Size consistency of a 2-RDM bound: the out-of-plane π electrons of cyanic acid with its O–C–N angle at 115°, far from 6 electrons in 4 orbitals of ozone with its O1–O2–O3 angle at 180°

A. Cyanic acid (CHNO, SMILES OC#N), with its O–C–N angle set to 115°. Bond lengths in Å: C–N 1.14. We keep 4 electrons in 3 atom-centred combinations of RHF/cc-pVDZ orbitals, and freeze the other 18. They are 1 = p(O), 2 = p(C), 3 = p(N).

B. Ozone (O₃, SMILES O=[O+][O-], with its heavy atoms numbered from the left), with its O1–O2–O3 angle set to 180°. It lies along y. Bond lengths in Å: O1–O2, O2–O3 1.24. We keep 6 electrons in 4 delocalized RHF/cc-pVDZ orbitals, named by their main parts, and freeze the other 18. Filled in the mean field: 4 = πx(O1–O2) + πx(O2–O3), 5 = pz(O2), 6 = πx(O1–O2) − πx(O2–O3). Empty: 7 = πx*(O1–O2–O3).

H = Σ h_pq E_pq + ½ Σ (pq|rs)(E_pq E_rs − δ_qr E_ps), where E_pq = a_p†a_q + b_p†b_q, and a and b annihilate up and down electrons. Our bounds are for this finite model, defined by these rounded integrals, with h_pq = h_qp, (pq|rs) = (qp|rs) = (rs|pq) and all others zero. All energies are in millihartree.
h11 = −1891, h22 = −1465, h33 = −1470, h44 = −3153, h55 = −3473, h66 = −2491, h77 = −2774, h12 = −142, h13 = 5, h23 = −198, h47 = 487
(11|11) = 799, (11|22) = 360, (11|33) = 247, (22|22) = 657, (22|33) = 390, (33|33) = 741, (44|44) = 526, (44|55) = 576, (44|66) = 434, (44|77) = 531, (55|55) = 866, (55|66) = 381, (55|77) = 572, (66|66) = 493, (66|77) = 463, (77|77) = 554
(12|12) = 5, (13|13) = 1, (23|23) = 8, (45|45) = 23, (46|46) = 140, (47|47) = 150, (56|56) = 1, (57|57) = 21, (67|67) = 162
(11|12) = −6, (11|13) = 7, (11|23) = −5, (22|12) = −5, (22|13) = −1, (22|23) = −5, (33|12) = −6, (33|13) = 7, (33|23) = −7, (44|47) = −91, (55|47) = −195, (66|47) = 59, (77|47) = −71
(12|13) = −1, (12|23) = −1, (13|23) = −1, (45|57) = −22, (46|67) = 146

A and B are so far apart that they don't interact, but we treat them as one system, with one electron removed, so N = 9. Does the error of a lower bound add over the two, and how cheaply can we bound the energy E of the lowest doublet to within 1.5, using no density matrix that covers a whole molecule? The variational 2-RDM (two-electron reduced density matrix) lower bound, or bootstrap, is a semidefinite program. Its unknowns are the one- and two-body moments (expectation values), and it minimizes ⟨H⟩ under conditions that the true state meets. The moments that it finds, the minimizer, need not be those of any state. They can be taken real, and averaged over spin rotations, the changes of orbitals' signs that leave H unchanged and a common phase of A's orbitals. For an open shell, averaging over rotations makes the program smaller but the bound weaker. We start with the sum rules ⟨N⟩ = 9, ⟨E_pq N⟩ = 9⟨E_pq⟩ and ⟨S²⟩ = ¾, and with ⟨O†O⟩ ≥ 0 for every O that removes two electrons (the P condition), adds two (Q) or moves one (G). At each step we try further conditions, going on to larger ones, up to a limit, if none gains much. We shortlist them by their results, and from that list keep the cheapest that meets the target, or else the cheapest that gains at least half as much as the best.

For orbital 1, say, α1 = a1†a1, β1 = b1†b1, n1 = E11, m1 = 2 − n1, q1 = n1 − 1, S1 is its spin, and z1 and s1 project on zero and single occupation. A configuration lists the number of electrons in each orbital. The upper bound comes from a trial state, here the lowest doublet eigenvector, at −15420.34. Its main configurations, with their weights rounded down, are 2012220 37.1%, 1112220 34.0%, 2102220 10.1%, 1202220 5.6%, 1022220 4.4%, 2012202 2.2%. Numbers are computed in floating point unless they are called proved. Proved bounds are rounded outwards. Unproved energies and gains can be off by 1 in their last digit, as we round them so that they add up. Working uses the printed numbers, an expectation value given without working uses the unrounded moments, and a 0 may be a small number rounded.

The best way to share the electrons is A with 3 electrons and spin ½, at −4248.08, and B with 6 electrons and spin 0, at −11172.26. On each alone, P, Q and G leave gaps of 0.99 and 0.00, which add up to 0.99. H has no terms that link A and B, so equally good minimizers can differ in the moments that do, and a difference or violation there may cost no energy.

Step 1. P, Q and G give −15485.94, which leaves a gap of 65.60. We show a few of the moments, rounded, in units of 10⁻³. We mostly pick ones that differ a lot from the trial state's, or that a test below depends on.
moment | meaning | trial state | minimizer
m6 | holes in orbital 6 | 113 | 534
q3 | excess electrons in p(N) of A | −121 | 42
m4m6 | holes in orbital 4 times holes in orbital 6 | 0 | 115
q2q3 | excess electrons in p(C) of A times excess electrons in p(N) of A | −109 | −184
S2·S3 | spin correlation of p(C) of A and p(N) of A | −163 | −316
E74 | an electron from orbital 4 to πx*(O1–O2–O3) of B | −86 | −80
E76E64 | electrons from orbital 6 to πx*(O1–O2–O3) of B and from orbital 4 to orbital 6 | 0 | −233
Against the trial state, the minimizer changes the terms of H that move no electrons by +15.7. Among the others, it saves most on moving an electron from orbital 4 to πx*(O1–O2–O3) of B (−66.9), then an electron from p(C) of A to p(N) of A (−45.3).

From the trial state to the minimizer, A's mean number of electrons goes 3.0000 → 3.4340, its variance 0.0000 → 0.0496 and its squared spin 0.7500 → 0.4348. A's energy changes by −215.36, and B's by +149.76.

At each step we separately build a bound on each molecule's own energy, and may reserve a numbered test for one of them, even if other kinds of test promise more. To find the other numbered tests, we scan thousands of simple inequalities at the minimizer, and pick a few that it breaks, favouring short ones with a large estimated gain.

(1) X = q1 + q2 + q3, the electrons in molecule A less 3, takes integer values, so X² ≥ X.
⟨X⟩ = ⟨q1 + q2 + q3⟩ = 628 + (−236) + 42 = 434
⟨X²⟩ = ⟨3 − s1 − s2 − s3 + 2 q1q2 + 2 q1q3 + 2 q2q3⟩ = 3000 − 369 − 615 − 751 + 2(−318) + 2(−11) + 2(−184) = 239
⟨½X(X − 1)⟩ = ½(239) − ½(434) = −97.5, which is impossible. The trial state gives 0.

(2) An orbital that is empty or doubly occupied acts as a spin ½ (Anderson's pseudospin), which adding a pair flips. W = ¼[(n4 − 1)(n6 − 1) + (E46² + E64²)] is a product of the pseudospins of orbitals 4 and 6. It is ¼ or −¾ if neither is singly occupied, and otherwise 0. So W ≤ ¼(1 − s6).
⟨¼(1 − s6) − W⟩ = ⟨¼ m4 + ½ z6 − ¼ m4m6 − ½ E64²⟩ = ¼(105) + ½(46) − ¼(115) − ½(76) = −17.5, which is impossible. The trial state gives 8.3.

(3) Let F be the part of H on molecule B.
Diagonalizing it for each number of electrons and spin that can occur there, and rounding down to eighths, shows that F is at least: (0, 0) 0, (1, ½) −3486.125, (2, 0) −6187.25, (2, 1) −6250.75, (3, ½) −8262.25, (3, 3/2) −7995.375, (4, 0) −9674.625, (4, 1) −9665.5, (4, 2) −9431, (5, ½) −10700.5, (5, 3/2) −10588.125, (6, 0) −11172.375, (6, 1) −11042.625, (7, ½) −11099.25, (8, 0) −10509.
With X = n4 + n5 + n6 + n7 − 6, it follows that F ≥ L = −11172.5 − 472 X. This is a subsystem constraint.
As plain numbers, the minimizer has ⟨F⟩ = −11022.51 and ⟨X⟩ = −0.434, so ⟨F − L⟩ = −11022.51 + 11172.5 + 472(−0.434) ≈ −54.86, which is impossible. The trial state gives 0.24.

Erdahl's T1 condition is ⟨O†O + OO†⟩ ≥ 0 for any sum O of products of three annihilators. The three-body terms cancel. T2 is like T1, but for products of a creator followed by two annihilators. T2′ extends T2 by letting each of its two squares add its own single annihilators, on any of the same orbitals, to O. Braces limit O to some orbitals. Three sets in braces give the orbitals for each of O's three factors. We can ask that a few orbitals have a positive reduced density matrix, with only the electron numbers and spins that the other orbitals can complete. Its higher moments are new unknowns, shared with any other condition on those orbitals.
A condition's cost is its number of Lagrange multipliers: one for an equation or inequality, and r(r + 1)/2 for each spin block with r rows, which makes 3724 for P, Q and G. Its least eigenvalue is that of its matrix at the current minimizer, in the moments' units, with a row for each distinct product of operators. Its gain is the rise in the bound when we add it and solve again. A density matrix has a row for each allowed state. Higher moments are chosen to make the least eigenvalue as large as possible, even where kept conditions share them.
We usually include T1 or T2 on one whole molecule, drawn at random. To search for good orbitals for another condition, we estimate the gains of many choices, solve with up to three of the most promising, and list the best. Other candidates may just take the orbitals of a numbered test. In all we solve with 15 conditions, and list 10.
condition | cost | least eigenvalue | gain
(3) alone | 1 | – | 50.98
(1) alone | 1 | – | 41.61
density matrix of {4,6} | 15 | −9.1 | 0.47
T1 on {4,6,7} | 37 | −61 | 11.28
T1 on {1,2,3} | 37 | −40 | 40.16
(2) for every choice of orbitals | 42 | – | 0.29
T2 on {4,7}†{6}{4,7} | 46 | −31 | 9.89
T2′ on {4,7}†{6}{7} | 58 | −28 | 3.39
density matrix of {4,6,7} | 104 | −4.2 | 16.08
T1 on {1,2,3,6} | 220 | −40 | 40.16
We keep (3) alone, and the gap falls to 14.62.

Step 2.
moment | meaning | trial state | minimizer
m6 | holes in orbital 6 | 113 | 409
n7 | electrons in πx*(O1–O2–O3) of B | 148 | 403
q2q3 | excess electrons in p(C) of A times excess electrons in p(N) of A | −109 | −159
S2·S3 | spin correlation of p(C) of A and p(N) of A | −163 | −277
E74 | an electron from orbital 4 to πx*(O1–O2–O3) of B | −86 | −120

A's mean number of electrons goes 3.0000 → 3.2697, its variance 0.0000 → 0.0579 and its squared spin 0.7500 → 0.5152. A's energy changes by −141.68, and B's by +127.06.

(4) X = α1 + α2 + α3 − 1 takes integer values, so X(X − 1) ≥ 0.
⟨½X(X − 1)⟩ = ⟨1 − α1 − α2 − α3 + α1α2 + α1α3 + α2α3⟩ = 1000 − 781 − 360 − 494 + 172 + 395 + 45 = −23, which is impossible. The trial state gives 0.

We solve with 12 conditions, and list 8.
condition | cost | least eigenvalue | gain
(1) alone | 1 | – | 9.63
(4) for every choice of orbitals | 35 | – | 10.87
T1 on {1,2,3} | 37 | −25 | 14.35
T1 on {1,2,3,6} | 220 | −25 | 14.35
T2′ on {1,2,3}†{2}{1,2,3} | 252 | −11 | 1.85
density matrices of {1,2,4}, {1,2,5} and {4,6,7} | 312 | −1.4 | 0.00
T2 on {1,2,3}†{2,3}{1,2,3} | 345 | −12 | 1.05
T2 on {1,2,3} | 423 | −12 | 1.24
We keep T1 on {1,2,3}, and the gap falls to 0.27.

In place of our additions, the density matrices of {1,2,3} and {4,5,6,7} would treat each molecule exactly, cost 951 and leave 0.00. Since H conserves A's number of electrons, we could also fix it with further sum rules, and take the least of the bounds for all possible numbers. For those nearest the trial state's, P, Q and G alone then give −14453.95 for 2, −15422.87 for 3 and −15402.03 for 4.

Our two additions cost 38, and meet the target. Leaving out each addition in turn would lose 25.17 and 14.35. For comparison, P, Q and G would leave 16.18 with all of T1 at a cost of 6958, or 40.47 with all of T2′ at a cost of 74781.

For the member of the multiplet with Sz = S, which S₊ annihilates, instead of the average over rotations, P, Q and G alone would cost 10675 and leave an energy gap of 40.14.

For the conditions that we kept, the Lagrange multipliers write H as a constant plus terms with nonnegative expectation values (a sum-of-squares certificate, too long to print). Rounding them and the trial state, checking in exact arithmetic and rounding the result outwards proves −15420.61 ≤ E ≤ −15420.33.
Evaluating the certificate in the trial state shows where the remaining gap is, rounded so as to add up: 0.03 in G and 0.24 in (3). The other conditions have under 0.01 each.